Exactly solvable pieces for the mixed-spin (1/2, 1) Heisenberg model on a bond-depleted simple cubic lattice, J = (1, 1/2, 3/4)

Spins 1/2 (A sites) and 1 (B sites) sit on an infinite simple cubic lattice with 1/12 of its bonds removed. Its 3D cell has four sites (A1, A2, B1, B2), and B1(1,0,0) is B1 shifted by (1,0,0) cells. Each cell's eleven bonds form three symmetry classes:
class 1, J₁ = 1: A1–B1, A1–B1(1,0,0), A1–B2(0,1,0), A1–B2(1,1,0), A2–B1(0,0,−1), A2–B1(1,0,−1), A2–B2, A2–B2(1,0,0) (making sheets)
class 2, J₂ = 1/2: B1–B2 (making dimers)
class 3, J₃ = 3/4: A1–A2, A1–A2(0,1,1) (making chains)
H = Σ J Sᵢ·Sⱼ counts each bond once, with ħ = 1. Bound the ground-state energy per site, e.

Decimal bounds are rounded outwards (lower ones down, upper ones up). Gaps and percentages come from the printed numbers.

Let cₖ be the mean of ⟨S·S⟩ over class k. The classes have 2, 1/4 and 1/2 bonds per site, so e = 2c₁ + (1/8)c₂ + (3/8)c₃. An operator inequality on a small piece, averaged over its symmetry copies, constrains c₁, c₂ and c₃ in any state. Minimizing e under such constraints gives a lower bound. A piece's sites are numbered as listed, and a sum of spins shares its letter with its quantum number.

Single bonds allow −1 ≤ c₁ ≤ 1/2 for spins 1/2 and 1, −2 ≤ c₂ ≤ 1 for spins 1 and 1 and −3/4 ≤ c₃ ≤ 1/4 for spins 1/2 and 1/2, so e ≥ −81/32, with the optimum c = (−1, −2, −3/4).

Stars.
(a) On the four-arm star {A1, B1, B1(1,0,0), B2(0,1,0), B2(1,1,0)}, K = S₂+S₃+S₄+S₅ and T = S₁+K give S₁·K = (1/2)T(T+1) − (1/2)K(K+1) − 3/8, with minimum −5/2 at (K, T) = (4, 7/2) (next −2 at (3, 5/2), then −3/2 at (2, 3/2)). Its four bonds of class 1 give 4c₁ ≥ −5/2, which the last optimum's −4 violates.
(b) On the five-arm star {B1, A1, A1(−1,0,0), A2(0,0,1), A2(−1,0,1), B2}, K = S₂+…+S₆ and T = S₁+K give S₁·K = (1/2)T(T+1) − (1/2)K(K+1) − 1, with minimum −4 at (K, T) = (3, 2) (next −3 at (2, 1), then −2 at (1, 0)). Its bonds 1–2, 1–3, 1–4, 1–5 (class 1) and 1–6 (class 2) give 4c₁ + c₂ ≥ −4, which the last optimum's −6 violates.
(c) On the six-arm star {A1, A2, A2(0,1,1), B1, B1(1,0,0), B2(0,1,0), B2(1,1,0)}, K = S₂+…+S₇ and T = S₁+K give S₁·K = (1/2)T(T+1) − (1/2)K(K+1) − 3/8, with minimum −3 at (K, T) = (5, 9/2) (next −5/2 at (4, 7/2), then −2 at (3, 5/2)). Its bonds 1–4, 1–5, 1–6, 1–7 (class 1) and 1–2, 1–3 (class 3) give 4c₁ + 2c₃ ≥ −3, which the last optimum's −11/2 violates.
By (a), (b) and (c), e = (3/16)(4c₁) + (1/8)(4c₁ + c₂) + (3/16)(4c₁ + 2c₃) ≥ −15/32 − 1/2 − 9/16 = −49/32, now at c = (−5/8, −3/2, −1/4).

Complete multipartite pieces.
(d) On the square {A1, B2, A2, B1} (opposite corners first), K = S₁+S₂, L = S₃+S₄ and T = K+L give K·L = (1/2)T(T+1) − (1/2)L(L+1) − (1/2)K(K+1), with minimum −15/4 at (K, L, T) = (3/2, 3/2, 0) (next −11/4 at (3/2, 3/2, 1)). Its bonds 1–4, 2–3 (class 1), 2–4 (class 2) and 1–3 (class 3) give 2c₁ + c₂ + c₃ ≥ −15/4, which the last optimum's −3 satisfies.
They gain nothing, as c = (−5/8, −3/2, −1/4) still satisfies both inequalities kept for these pieces. The other is 4c₁ ≥ −3, from equal weights on the square {A1, A1(1,0,0), B1(1,0,0), B2(1,1,0)} (opposite corners first).

Trial states give upper bounds.
Put A2 and B1 down and A1 and B2 up, reversing with each step along the second or third axis. Then 8 of 8, 1 of 1 and 2 of 2 bonds are antiparallel, so c = (−1/2, −1, −1/4) and e ≤ −39/32 = −1.21875.
On each antiparallel bond, with i up and j down, now apply exp(−2iθ SˣᵢSʸⱼ), and write s = sin θ, u = cos θ. These gates commute, and a partner of spin S shortens a site's mean spin by u^(2S). Summing 2S over a site's partners gives m = 10 (A1, A2) and 6 (B1, B2). With g = uᵐ⁻¹, a gated bond's ⟨S·S⟩ is multiplied by gᵢgⱼ + s(gᵢ + gⱼ):
  c₁ = −(1/2)u¹⁴ − (1/2)su⁵ − (1/2)su⁹
  c₂ = −u¹⁰ − 2su⁵
  c₃ = −(1/4)u¹⁸ − (1/2)su⁹
At s = 0.13, c ≈ (−0.56626, −1.16746, −0.27465) and e ≤ −1.3814.

Each row keeps the pieces above it, except in the last column. Gaps run from the exact fractions above to the −1.3814 of the gated state, relative to its magnitude.
pieces added | inequalities kept for these pieces (the strongest for each left side) | e ≥ | gap | e ≥ from these and single bonds
single bonds | 6 | −2.5313 | 83% | −2.5313
stars | 10 | −1.5313 | 11% | −1.5313
complete multipartite pieces | 2 | −1.5313 | 11% | −1.9688
The last column also rests on:
  for complete multipartite pieces, e = (1/4)c₃ + (1/8)(2c₁ + c₂ + c₃) + (7/16)(4c₁) ≥ −3/16 − 15/32 − 21/16 = −63/32
Of the inequalities kept in all rows together, seven aren't printed above, as no bound in the table needs them.

So −1.5313 ≤ e ≤ −1.3814. The gated state leaves slack 0.2350 in (a), 0.5675 in (b) and 0.1857 in (c). Multiplied by 3/16, 1/8 and 3/16, that is 29%, 47% and 23% of the gap of 0.1499 (99% in all, owing to rounding). With e ≤ −1.3814, single bonds and the lettered inequalities force −0.625 ≤ c₁ ≤ −0.455; c₂ ≤ −0.301; −0.590 ≤ c₃ ≤ 0.150.

Varying J₂ alone needs no new inequality. The bound is then a broken line:
J₂ | optimal c | e ≥
0 to 5/4 | (−5/8, −3/2, −1/4) | −43/32 − (3/8)J₂
5/4 to 2 | (−1/2, −2, −1/2) | −19/16 − (1/2)J₂